Stretching zero-point energy of diiodoketene

Consider the 4 bonds of diiodoketene (SMILES O=C=C(I)I), leaving out all other motion: 1 and 2 are C–I (2.109 Å, a = 1.53 Å⁻¹); 3 is C–C (1.319 Å, a = 1.98 Å⁻¹); 4 is C–O (1.165 Å, a = 2.3 Å⁻¹). With Δrᵢ a bond's extension and aᵢ its Morse parameter, let xᵢ = aᵢΔrᵢ ∈ ℝ, pᵢ = −i∂/∂xᵢ and yᵢ = 1 − exp(−xᵢ). Wilson's kinetic matrix and B3LYP/def2-SVP force constants, rounded and without couplings under 0.4%, give symmetric matrices g and f. In cm⁻¹, H = p·gp + y·fy, with

p·gp = 3.599(p₁² + p₂²) + 11.01p₃² + 13.01p₄² − 3.62p₁p₂ − 4.035(p₁p₃ + p₂p₃) − 12.79p₃p₄,
y·fy = 26540(y₁² + y₂²) + 63140y₃² + 78920y₄² + 5857y₁y₂ + 2975(y₁y₃ + y₂y₃) + 9006y₃y₄.

Bound its lowest eigenvalue E. All claims are about this model, not about experiment.

Bounds, including any figure marked "at least", are rounded outwards (lower ones down, upper ones up); within lower bounds, ε and d·η/2 are rounded up, while the full N is shrunk slightly. The percentages below come from the printed numbers.

Uncoupled, each bond would be a Morse oscillator with energy √(gᵢᵢfᵢᵢ) − gᵢᵢ/4, in all 2·308.159 + 831.017 + 1010.034 = 2457.369. Since |2gᵢⱼpᵢpⱼ| ≤ ε(gᵢᵢpᵢ² + gⱼⱼpⱼ²) for ε = |gᵢⱼ|/√(gᵢᵢgⱼⱼ), and likewise for f, paying for the cross terms leaves the shares (0.176, 0.176, −0.177, 0.465) of the gᵢᵢ and (0.852, 0.852, 0.862, 0.936) of the fᵢᵢ. With a share that is negative, this way of separating the bonds gives no useful bound.

Completing a square with any vector field F(x) gives p·gp ≥ div F − F·g⁻¹F. Take F = N(y − η) for a matrix N with diagonal d, so that div F = Σdᵢ(1 − yᵢ), and put η = f⁻¹d/2. What remains is a quadratic form, and

E ≥ tr N − d·η/2 whenever f − Nᵀg⁻¹N ⪰ 0.

For N = diag(78.5, 78.5, 287.5, 600.7) that matrix has the pivots 21900, 21900, 34600, 17.0, and E ≥ 1045.2 − 1.49. The choice N = √(gf) makes the matrix vanish. Its trace is half the sum of the harmonic frequencies 290.7, 714.7, 1299.9, 2246.3, which before their rounding is at least 2275.84. It has d = (267.09, 267.09, 770.27, 971.39) and η = (0.00426, 0.00426, 0.00548, 0.00584), whose unrounded values give d·η/2 ≤ 6.09. A rounded version that passes the test exactly is N = [267.09, −90.28, −140.2, −40.1; −90.28, 267.09, −140.2, −40.1; −50.24, −50.24, 770.26, −263.62; −17.08, −17.08, −200.95, 971.39], which gives 2269.74.

From above, take the product of exp(−bᵢ(1 − mᵢ)xᵢ + bᵢyᵢ), with b = (85.87, 85.87, 75.73, 77.89) and means ⟨y⟩ = m = (0.00494, 0.00494, 0.00594, 0.00608). Its energy is 1225.53 (kinetic) + 1225.48 (variances) + 7.08 (m·fm). Ritz's method multiplies it by polynomials in y. Each distance below is to the best opposite bound, 2269.75 or 2270.23, relative to the anharmonic correction 6.09.

method | bound | distance | time
N diagonal | ≥ 1043.71 | 20100% | 40 ms
N on bonds that meet (12 entries) | ≥ 2206.2 | 1050% | 30 ms
N full (16 entries) | ≥ 2269.75 | 7.9% | 8 ms
degree 0 (1 function) | ≤ 2458.1 | 3090% | 30 ms
degree 2 (15 functions) | ≤ 2307.6 | 622% | 30 ms
degree 4 (70 functions) | ≤ 2280.1 | 170% | 30 ms
degree 6 (210 functions) | ≤ 2273.2 | 57% | 40 ms
degree 8 (495 functions) | ≤ 2271.2 | 24% | 40 ms
degree 12 (1820 functions) | ≤ 2270.31 | 9.2% | 90 ms
degree 16 (4845 functions) | ≤ 2270.23 | 7.9% | 200 ms

So 2269.75 ≤ E ≤ 2270.23 for diiodoketene, and the uncoupled value is too high by at least 180.

Forcing some entries of N to zero, and maximizing its trace again, shows what the 4 kinds of pair with the largest |NᵢⱼNⱼᵢ| are worth; the loss is the fall in the lower bound. Couplings are relative to the geometric mean of the diagonal, and the correlation of the y's is the Ritz state's.

pairs | bonds | in g | in f | correlation | loss
(3,4) | C–C, C–O | −0.534 | 0.064 | −0.322 | 440
(1,2) | C–I, C–I | −0.503 | 0.110 | −0.415 | 170
(1,3) (2,3) | C–I, C–C | −0.321 | 0.036 | −0.201 | 340
(1,4) (2,4) | C–I, C–O | 0 | 0 | −0.032 | 63

Gaps and ratios use the printed bounds unless stated. Intermediate decimals and uncertified values are each rounded from full precision. The final lower bound is that of the full N, kept to eight decimals. The rounded N that is printed proves less.